Ising triangular-lattice fragment of five spins with a mode that stretches two bonds

With Pauli matrices X, Y, Z, and no cut-off on the quanta, whose energy is the unit,
H = h + a†a + gV(a + a†), g = 0.5,
h = X₁ + X₂ + X₃ + X₄ + X₅ − 0.5(Z₁Z₂ + Z₂Z₃ + Z₃Z₄ + Z₃Z₅ + Z₄Z₅),
V = Z₂Z₃ + Z₄Z₅.
Enclose the lowest energy E.

Bounds are rounded outwards (lower ones down, upper ones up). Gaps come from the printed numbers.

h has the lowest level −5.363. With |A|² = A†A, dropping |a + gV|² leaves h − 0.25V² ≥ −5.956, where
V² = 2 + 2Z₂Z₃Z₄Z₅.
The bound ignores the commutators
C = [h, V] = −2i(Y₂Z₃ + Z₂Y₃ + Y₄Z₅ + Z₄Y₅),
D = [V, C] = −4(X₂ + X₃ + X₄ + X₅),
C†C = 16 + 8(X₂X₃ + X₄X₅) + 8(Y₂Z₃Y₄Z₅ + Y₂Z₃Z₄Y₅ + Z₂Y₃Y₄Z₅ + Z₂Y₃Z₄Y₅).

Eigenstates have ⟨[H, Va]⟩ = ⟨(C − V)a − gV²⟩ = 0. Adding cg times this and its adjoint turns the square into |a + g(1 − c)V − gcC|², and leaves h − g²[(1 + c²)V² − c(1 − c)D + c²C†C]. Its lowest level, a lower bound on E for any c, is at least −5.811 at c = 0.05, −5.723 at 0.1, −5.691 at 0.15, −5.716 at 0.2 and −5.804 at 0.25 (near the best of eleven values tried, 10 ms in all). For c = 0.15 the operator is
h − 0.255625V² + 0.031875D − 0.005625C†C = −0.60125 + X₁ + 0.8725(X₂ + X₃ + X₄ + X₅) − 0.5(Z₁Z₂ + Z₂Z₃ + Z₃Z₄ + Z₃Z₅ + Z₄Z₅) − 0.045(X₂X₃ + X₄X₅) − 0.045(Y₂Z₃Y₄Z₅ + Y₂Z₃Z₄Y₅ + Z₂Y₃Y₄Z₅ + Z₂Y₃Z₄Y₅) − 0.51125Z₂Z₃Z₄Z₅.

The adiabatic bound works with the coordinate q = (a + a†)/2 instead. The zero-point energy of an oscillator of frequency κ gives a†a ≥ (1 − κ²)q² − (1 − κ)/2, and what is left can be minimized at each q. The lowest level of h + qV is concave in q, so it lies above its chords, and its slope is at most 2 in size. At q = −1.2, −1, …, 1.2 it is at least −6.674, −6.392, −6.131, −5.893, −5.683, −5.505, −5.364, −5.262, −5.201, −5.183, −5.208, −5.273, −5.377. With κ = 0.45 the worst piece is −5.179 + 1.19q + 0.7975q² − 0.275, at q ≈ −0.746, so E ≥ −5.898. A finer and wider grid gives −5.896 at κ = 0.45, and a coherent state at q = −0.55 gives E ≤ −5.534.

Ritz gives −5.546 with 1 quantum, −5.599 with 2, −5.61672 with 4 and −5.6173503 with 8. From below, E ≥ x if every 32×32 pivot Fₙ = h + n − x − (n + 1)g²VFₙ₊₁⁻¹V is positive, where a completed square shows Fₙ ≥ n/2 for large n. With that and Ritz at 17 quanta, E is in [−5.6173505, −5.6173504] (50 ms). Relative to the shift from h's level (≈ 0.254) the gaps are 133% (square), 29% (commutator) and 110% (adiabatic).

uncertified means | h | V² | D | C†C
lowest level at c = 0 | −5.32 | 2.52 | 13.78 | 26.42
at c = 0.15 | −5.30 | 2.59 | 13.10 | 26.96
Ritz state, with ⟨a†a⟩ ≈ 0.27 | −5.21 | 2.58 | 12.67 | 28.87

As g varies, with the lower bounds on the left:
g | square | commutator (c) | adiabatic (κ) | E | coherent state
0.125 | −5.398 | −5.381 (0.15) | −5.450 (0.9) | [−5.376, −5.375] | −5.369
0.25 | −5.504 | −5.435 (0.15) | −5.560 (0.8) | [−5.414, −5.413] | −5.389
0.375 | −5.687 | −5.532 (0.15) | −5.702 (0.6) | [−5.488, −5.487] | −5.435
0.5 | −5.956 | −5.691 (0.15) | −5.896 (0.45) | [−5.618, −5.617] | −5.534
0.75 | −6.802 | −6.348 (0.15) | −6.634 (0.15) | [−6.241, −6.240] | −6.172
1 | −8.154 | −7.691 (0.1) | −8.080 (0.05) | [−7.624, −7.623] | −7.595